Positive kernels for the spin-½ chain with Ising couplings 1/r², a transverse field and short-range Ising bonds

Each site n ∈ ℤ has a spin Sₙ of length ½ (ħ = 1), and

H = Σₙ Σᵣ J(r) SˣₙSˣₙ₊ᵣ + Σₙ [−0.75 Sᶻₙ − 1.5 SˣₙSˣₙ₊₁],

with J(r) = 1/r² for every r ≥ 1. Bound the ground-state energy per site, e, with no cut-off on the range.

Bounds are rounded outwards (lower ones down, upper ones up), and each term of a lower bound, such as the self-energy, is rounded down. Gaps and percentages come from the printed numbers.

For a block of ℓ adjacent spins with total spin T, let Q(ℓ) = (Tˣ)² ≥ 0. Summed over positions, it holds each pair at distance r < ℓ with weight 2(ℓ − r), and each (Sˣₙ)² with weight ℓ. Since J = 1, 1/4, 1/9, 1/16, 1/25, 1/36, … is convex, the numbers a(ℓ) = [J(ℓ − 1) − 2J(ℓ) + J(ℓ + 1)]/2 are positive: a(4) = 47/3600, a(5) = 37/7200, a(6) ≈ 0.00243, a(7) ≈ 0.00129, …. Per site, the sum of a(ℓ)Q(ℓ) over ℓ ≥ 4 is ½G(0) (Sˣₙ)² + Σᵣ G(r) SˣₙSˣₙ₊ᵣ, where G equals J for r ≥ 3 and continues inwards along a straight line, G(2) = 23/144, G(1) = 5/24 and G(0) = 37/144. G is called a positive kernel because this operator is nonnegative. Odd blocks have half-integer spin and Q ≥ 1/4, so it is even at least (1/4)[a(5) + a(7) + …] ≥ 0.0018.

Taking that operator out of H leaves J − G = 19/24 at r = 1 and 13/144 at r = 2, the short-range terms, and the self-energy −(37/288) (Sˣₙ)² = −37/1152. Apart from that constant, this is the sum of the translates of

K = −(17/48) (Sˣ₁Sˣ₂ + Sˣ₂Sˣ₃) + (13/144) Sˣ₁Sˣ₃ − (1/4) (Sᶻ₁ + Sᶻ₂ + Sᶻ₃),

and so at least K's lowest level per site. The sectors of K begin at −0.40352 for even parity of the number of steps down from all spins up and −0.247 for odd. So e ≥ −0.4036 − 0.0322 + 0.0018 = −0.434.

A matrix-product state of bond dimension 24, with blocks of over 49 spins bounded piecewise by Cauchy–Schwarz, gives e ≤ −0.3865. It has ⟨Q(4)⟩ = 1.13, ⟨Q(5)⟩ = 1.37, ⟨Q(6)⟩ = 1.61, ⟨Q(7)⟩ = 1.84 and ⟨Q(12)⟩ = 3.02. Its Σ a(ℓ)[⟨Q(ℓ)⟩ − min Q(ℓ)] over 4 ≤ ℓ ≤ 49 is 0.033, which is 69% of the gap from −0.3865 down to −0.434.

Using only blocks with ℓ ≥ 6 gives G(0), …, G(4) ≈ 0.1011, 0.0889, 0.0767, 0.0644, 0.0522, so J − G ≈ 0.9111, 0.1733, 0.0467, 0.0103. Sharing each remaining term unevenly among its copies on five spins gives

K = −0.1 Sˣ₁Sˣ₂ − 0.19445 Sˣ₂Sˣ₃ − 0.19445 Sˣ₃Sˣ₄ − 0.1 Sˣ₄Sˣ₅ + 0.06 Sˣ₁Sˣ₃ + 0.0533 Sˣ₂Sˣ₄ + 0.06 Sˣ₃Sˣ₅ + 0.02335 Sˣ₁Sˣ₄ + 0.02335 Sˣ₂Sˣ₅ + 0.0103 Sˣ₁Sˣ₅ − 0.02 Sᶻ₁ − 0.22 Sᶻ₂ − 0.27 Sᶻ₃ − 0.22 Sᶻ₄ − 0.02 Sᶻ₅.

The sectors of K begin at −0.39063 for even parity and −0.376 for odd. So e ≥ −0.3907 − 0.0127 (self-energy) + 0.0005 (odd blocks) − 0.0001 (rounding of the couplings) = −0.403.

Below, couplings that fit in a cluster are bounded by minimizing over density matrices with equal left and right marginals. The longer ones are each set to their least value, −0.25 J(r), or absorbed in a kernel that equals J at those distances. It is the straight line, or an optimized one that may hold any squares of weighted sums of 25 adjacent spins and reweight the odd blocks. A gap is the distance to −0.3865 as a fraction of |e| ≈ 0.3865.

spins | ΣJ beyond the cluster | bond by bond | gap | straight line | gap | optimized | gap | its time
3 | 0.39 | −0.492 | 27% | −0.426 | 10% | −0.417 | 7.9% | 0.1 s
4 | 0.28 | −0.462 | 20% | −0.410 | 6.1% | −0.404 | 4.5% | 0.1 s
5 | 0.22 | −0.446 | 15% | −0.402 | 4.0% | −0.398 | 3.0% | 0.1 s
6 | 0.18 | −0.435 | 13% | −0.398 | 3.0% | −0.3945 | 2.1% | 0.2 s
7 | 0.15 | −0.428 | 11% | −0.3950 | 2.2% | −0.3927 | 1.6% | 1 s

Altogether −0.3927 ≤ e ≤ −0.3865. The lower bound comes from the table's optimized entry for seven spins, by a separate certificate that is not printed. On seven spins the optimized kernel leaves a gap of 0.0062, 6.7 times smaller than the 0.0415 from bounding far bonds one by one. The kernels there, and the uncertified means of SˣₙSˣₙ₊ᵣ, are:

r | J | straight-line G | optimized G | mean with the optimized G | in the trial state
0 | – | 0.054 | 0.036 | – | –
1 | 1.0 | 0.049 | 0.027 | 0.038 | 0.036
2 | 0.25 | 0.044 | 0.025 | −0.013 | −0.014
3 | 0.11 | 0.040 | 0.024 | −0.021 | −0.017
4 | 0.063 | 0.035 | 0.022 | −0.021 | −0.009
5 | 0.040 | 0.030 | 0.020 | −0.017 | −0.003
6 | 0.028 | 0.025 | 0.018 | 0.018 | −0.001